Weighted cluster bounds for the Hubbard model on a chain with triangles, four-rings and four sites per cell at n = 9/8

Spin-½ electrons move on an infinite one-dimensional lattice with sites A, B, C and D in each cell. Each cell's bonds, with the far end's cell offset in brackets, are of five types:
  α: A–B, A–C
  β: A–D
  γ: B–C
  δ: A–B(1), C–A(1)
  ζ: B–C(1)
Coordination numbers are 5 for A, 4 for B and C, and 1 for D.

  H = −Σ_bonds t T_ij + Σ_sites U d_i,

with T_ij = Σ_σ (c†_iσ c_jσ + h.c.), n_i = n_i↑ + n_i↓ and d_i = n_i↑ n_i↓. Here t = 1 and U = 6. There are n = 9/8 electrons per site, or 9/2 per cell, and e is the ground-state energy per site. How well do clusters of 2 to 8 sites, and stars, bound e from below?

Bounds are rounded outwards (lower ones down, upper ones up), and levels are rounded down unless marked “about”. Unless stated otherwise, gaps and percentages come from the printed numbers.

Single bonds. Sharing each site's terms equally among its bonds writes H − μ Σ n_i, with μ = 6.4, as a sum of two-site operators h.
  α, 2 per cell (1 = A, 2 = B): h = −T_12 + 1.2 d_1 + 1.5 d_2 − 1.28 n_1 − 1.6 n_2. With N = 0 to 4 electrons the lowest levels are 0, −1.44 − 0.04√641 ≥ −2.4528, −4.3194, −3.9701 and −3.06.
  β, 1 per cell (1 = A, 2 = D): h = −T_12 + 1.2 d_1 + 6 d_2 − 1.28 n_1 − 6.4 n_2. The levels are 0, −6.5884, −8.8985, −7.92 − 0.04√641 ≥ −8.9328 and −8.16.
  γ, 1 per cell (1 = B, 2 = C): h = −T_12 + 1.5(d_1 + d_2) − 1.6(n_1 + n_2). The levels are 0, −2.6, −2.45 − 0.25√73 ≥ −4.5861, −4.3 and −3.4.
  δ, 2 per cell (1 = A, 2 = B): the same h as α.
  ζ, 1 per cell (1 = B, 2 = C): the same h as γ.
A cell has ⟨Σ n_i⟩ = 4.5, so e ≥ [2 × (−4.3194) − 8.9328 − 4.5861 + 2 × (−4.3194) − 4.5861 + 6.4 × 4.5]/4 ≥ −1.6457.

Stars. Give each site its own terms, with μ = 4, and half of each of its bonds. Its neighbours then enter through a single orbital 2, with hopping ½√(Σt²).
  A: Σt² = 5 × 1², so h = −√1.25 T_12 + 6 d_1 − 4 n_1, with lowest levels 0, −2 − 0.5√21 ≥ −4.2913, −5.2466, −4.5 and −2 for N = 0 to 4.
  B and C: Σt² = 4 × 1², so h = −T_12 + 6 d_1 − 4 n_1, with lowest levels 0, −2 − √5 ≥ −4.2361, −5.0514, −3 − √2 ≥ −4.4143 and −2 for N = 0 to 4.
  D: Σt² = 1², so h = −0.5 T_12 + 6 d_1 − 4 n_1, with lowest levels 0, −2 − 0.5√17 ≥ −4.0616, −4.3301, −3 − 0.5√5 ≥ −4.1181 and −2 for N = 0 to 4.
So e ≥ [−5.2466 + 2 × (−5.0514) − 4.3301 + 4 × 4.5]/4 ≥ −0.4199.

Upper bounds come from trial states. Uncorrelated sites, filled at random so as to minimize just the on-site terms, have energy 0.75. A Hartree–Fock state in a doubled cell (local spins up to 0.47, a net spin of 0.06 per site, densities that differ by up to 0.24 on equivalent sites) gives e ≤ 0.1287. Matrix-product states of bond dimension 16, 40 and 100 give e ≤ 0.0466, 0.0076 and −0.0142. A gap is the distance from a lower bound to −0.0142, relative to the energy 0.75 + 0.0142 = 0.7642 gained over the uncorrelated sites.

Anderson's clusters. Averaging a ground state over the lattice's symmetries keeps its energy and gives equivalent terms equal means. The equivalent sites are B ~ C. So if a cluster operator h has the same total coefficient, for each type of term, as one cell of H − μ Σ n_i, then 4e − 4.5μ = ⟨h⟩, which is at least the lowest level λ of h over all sectors of particle number and Sᶻ. Each bound has its own best μ, and a cluster's means refer to a mixture of the lowest states of h with the right density. Several clusters (I, II, …) may share h, and then their λ add. In equal sharing, each of them counts once for every symmetric copy that it has per cell. The table gives the lower bound on e when each total is shared equally, and when the shares are optimized. Sites are named by position, so B1 is site B of cell 1.
row | sites | shape | bonds | largest sector | equal weights | optimized | gap | seconds
(a) | A0 B0 C0; A0 D0 B1; A0 B0 C1 | triangle; path; path | 2α 1γ; 1β 1δ; 1α 1ζ | 9 | −0.9683 | −0.7507 | 96% | 0.2
(b) | A0 B0 D0; B0 C0 C1; A0 D0 B1 | path; path; path | 1α 1β; 1γ 1ζ; 1β 1δ | 9 | −1.2818 | −1.1808 | 153% | 0.2
(c) | A0 B0 B1 C1; A0 B0 C0 D0 | 4-ring; triangle, one dangling site | 1α 1γ 1δ 1ζ; 2α 1β 1γ | 36 | −0.6668 | −0.5604 | 71% | 0.2
(d) | A0 B0 D0 B1 C1 | 4-ring, one dangling site | 1α 1β 1γ 1δ 1ζ | 100 | −0.4439 | −0.4153 | 52% | 0.1
(e) | A0 B0 C0 D0 A1 C1 | triangle, 4-ring, one dangling site | 3α 1β 1γ 1δ 1ζ | 400 | −0.5630 | −0.5128 | 65% | 0.4
(f) | A0 A1 B1 C1 D1 C2 | triangle, three dangling sites | 2α 1β 1γ 1δ 1ζ | 400 | −0.5700 | −0.4285 | 54% | 0.5
(g) | A0 B0 C0 D0 A1 B1 C1 | two triangles, three 4-rings, one dangling site | 4α 1β 2γ 2δ 1ζ | 1225 | −0.3610 | −0.3261 | 41% | 2
(h) | B0 C0 A1 B1 C1 D1 B2 | triangle, 4-ring, two dangling sites | 2α 1β 2γ 2δ 1ζ | 1225 | −0.3325 | −0.2738 | 34% | 1
(i) | A0 B0 C0 D0 A1 B1 C1 D1 | two triangles, three 4-rings, two dangling sites | 4α 2β 2γ 2δ 1ζ | 4900 | −0.3166 | −0.3132 | 39% | 7
With equal weights (e) and (f) each lose to some smaller cluster. Optimized, (h) with 7 sites beats every equal-weight row. At equal size, optimized (f) beats (e) and (h) beats (g) despite having fewer bonds.

Number the sites as listed, from 1. Row (a) has bonds α 12 13, γ 23 in I, β 12, δ 13 in II and α 12, ζ 23 in III. Its optimized weights, at μ = 5.35, round to
  h on I = −1.66(T_12 + T_13)/2 − T_23 + 0.7 d_1 + 3.86(d_2 + d_3)/2 − 0.99 n_1 − 3.71(n_2 + n_3)/2.
  h on II = −T_12 − 2 T_13 + 5.22 d_1 + 3.78 d_3 + 6 d_2 − 4.35 n_1 − 3.25 n_3 − 5.35 n_2.
  h on III = −0.34 T_12 − T_23 + 0.08 d_1 + 2.7 d_2 + 1.66 d_3 − 0.01 n_1 − 2.21 n_2 − 1.53 n_3.
With 0, 1, 2, … electrons the lowest levels are about 0.00, −3.42, −6.33, −6.522, −6.523, −5.92, −4.84 on I; 0.00, −6.48, −11.93, −15.489, −15.492, −13.85, −10.90 on II; 0.00, −2.95, −4.98, −5.065, −5.063, −4.44, −3.06 on III. The proved minima give e ≥ [−6.5235 − 15.4923 − 5.0654 + 5.35 × 4.5]/4 ≥ −0.7516. A separate certificate, not shown, has less rounded coefficients, and its own minima over all particle numbers give −0.7507.

Row (c) has bonds α 12, γ 34, δ 13, ζ 24 in I and α 12 13, β 14, γ 23 in II. Its optimized weights, at μ = 4.83, round to
  h on I = −1.5 T_12 − 1.01 T_34 − 2 T_13 − T_24 + 4.28 d_1 + 4.25 d_2 + 5.89 d_3 + 1.82 d_4 − 3.39 n_1 − 3.24 n_2 − 4.97 n_3 − 1.46 n_4.
  h on II = −0.5(T_12 + T_13)/2 − T_14 + 0.01 T_23 + 1.72 d_1 + 0.04(d_2 + d_3)/2 + 6 d_4 − 1.44 n_1 + 0.01(n_2 + n_3)/2 − 4.83 n_4.
The levels are about 0.00, −6.78, −12.25, −15.03, −16.645, −16.648, −16.47, −13.62, −9.88 on I; 0.00, −5.10, −7.23, −7.325, −7.334, −7.330, −7.316, −6.60, −4.76 on II. The proved minima give e ≥ [−16.6484 − 7.3342 + 4.83 × 4.5]/4 = −0.5619. A separate certificate with less rounded coefficients gives −0.5604.

Row (d) has bonds α 12, β 13, γ 45, δ 14, ζ 25. Its optimized weights, at μ = 4.76, round to
  h = −2 T_12 − T_13 − T_45 − 2 T_14 − T_25 + 6 d_1 + 5.03 d_2 + 5.02 d_4 + 1.95 d_5 + 6 d_3 − 4.76 n_1 − 3.93 n_2 − 3.93 n_4 − 1.66 n_5 − 4.76 n_3.
The levels are about 0.00, −7.55, −13.82, −18.30, −21.25, −23.082, −23.081, −23.01, −21.79, −18.48, −14.08. The proved minimum gives e ≥ [−23.0823 + 4.76 × 4.5]/4 ≥ −0.4156. A separate certificate with less rounded coefficients gives −0.4153.

Row (h) has bonds α 34 35, β 36, γ 12 45, δ 23 37, ζ 15. In its certificate, at μ = 4.41, h is the sum over rows of the coefficient times the average of the operators.
operators | equal share | mean at equal shares (uncertified) | optimized coefficient, rounded
T_ij on α bonds, total −2:
  T_34 | 1/2 | 0.89 | −0.57
  T_35 | 1/2 | 0.44 | −1.43
T_ij on γ bonds, total −1:
  T_12 | 1/2 | 0.54 | −0.72
  T_45 | 1/2 | 0.82 | −0.28
T_ij on δ bonds, total −2:
  T_23 | 1/2 | 0.91 | −1.24
  T_37 | 1/2 | 0.88 | −0.76
d_i on B and C, total 12:
  d_1 | 1/5 | 0.27 | 2.99
  d_2 | 1/5 | 0.25 | 2.64
  d_4 | 1/5 | 0.29 | 1.11
  d_5 | 1/5 | 0.24 | 4.58
  d_7 | 1/5 | 0.13 | 0.68
n_i on B and C, total −8.82:
  n_1 | 1/5 | 1.19 | −2.2
  n_2 | 1/5 | 1.21 | −1.92
  n_4 | 1/5 | 1.23 | −0.68
  n_5 | 1/5 | 1.12 | −3.48
  n_7 | 1/5 | 1.09 | −0.54
The terms that leave no choice add −T_36 − T_15 + 6 d_3 + 6 d_6 − 4.41 n_3 − 4.41 n_6.
The levels are about 0.00, −6.33, −11.49, −15.32, −17.72, −19.53, −20.38, −20.942, −20.941, −20.80, −20.34, −19.42, −17.92, −15.07, −11.28. The proved minimum gives e ≥ [−20.9420 + 4.41 × 4.5]/4 ≥ −0.2743. A separate certificate with less rounded coefficients gives −0.2738. Equal weights let ⟨T_34⟩ exceed ⟨T_35⟩ by 0.45, and the optimum brings both to about 0.70.

Reweighting (h) gains 0.0587, or 18% of its gap at equal weights. By the unrounded bounds of separate runs, reweighting only T_ij gives 50% of that gain, only d_i gives 14% and only n_i gives 10%. Reweighting all but T_ij gives 40%, all but d_i gives 55% and all but n_i gives 61%.

The gap 0.2596 of (h) splits among the terms of H by the difference of their uncertified means:
term | coefficient per site | mean in the bound | in the best trial state | part of the gap
T_ij on α bonds | −0.5 | 0.696 | 0.584 | 0.056
T_ij on β bonds | −0.25 | 0.553 | 0.855 | −0.076
T_ij on γ bonds | −0.25 | 0.656 | 0.677 | −0.005
T_ij on δ bonds | −0.5 | 0.906 | 0.461 | 0.223
T_ij on ζ bonds | −0.25 | 1.114 | 0.733 | 0.095
d_i on A | 1.5 | 0.239 | 0.196 | −0.065
d_i on B and C | 3 | 0.224 | 0.222 | −0.006
d_i on D | 1.5 | 0.052 | 0.077 | 0.038

Result: −0.2738 ≤ e ≤ −0.0142, a gap of 34%. The lower bound comes from the separate certificate for row (h). The best mean-field energy found, 0.1287, is too high by 0.1429 to 0.4025.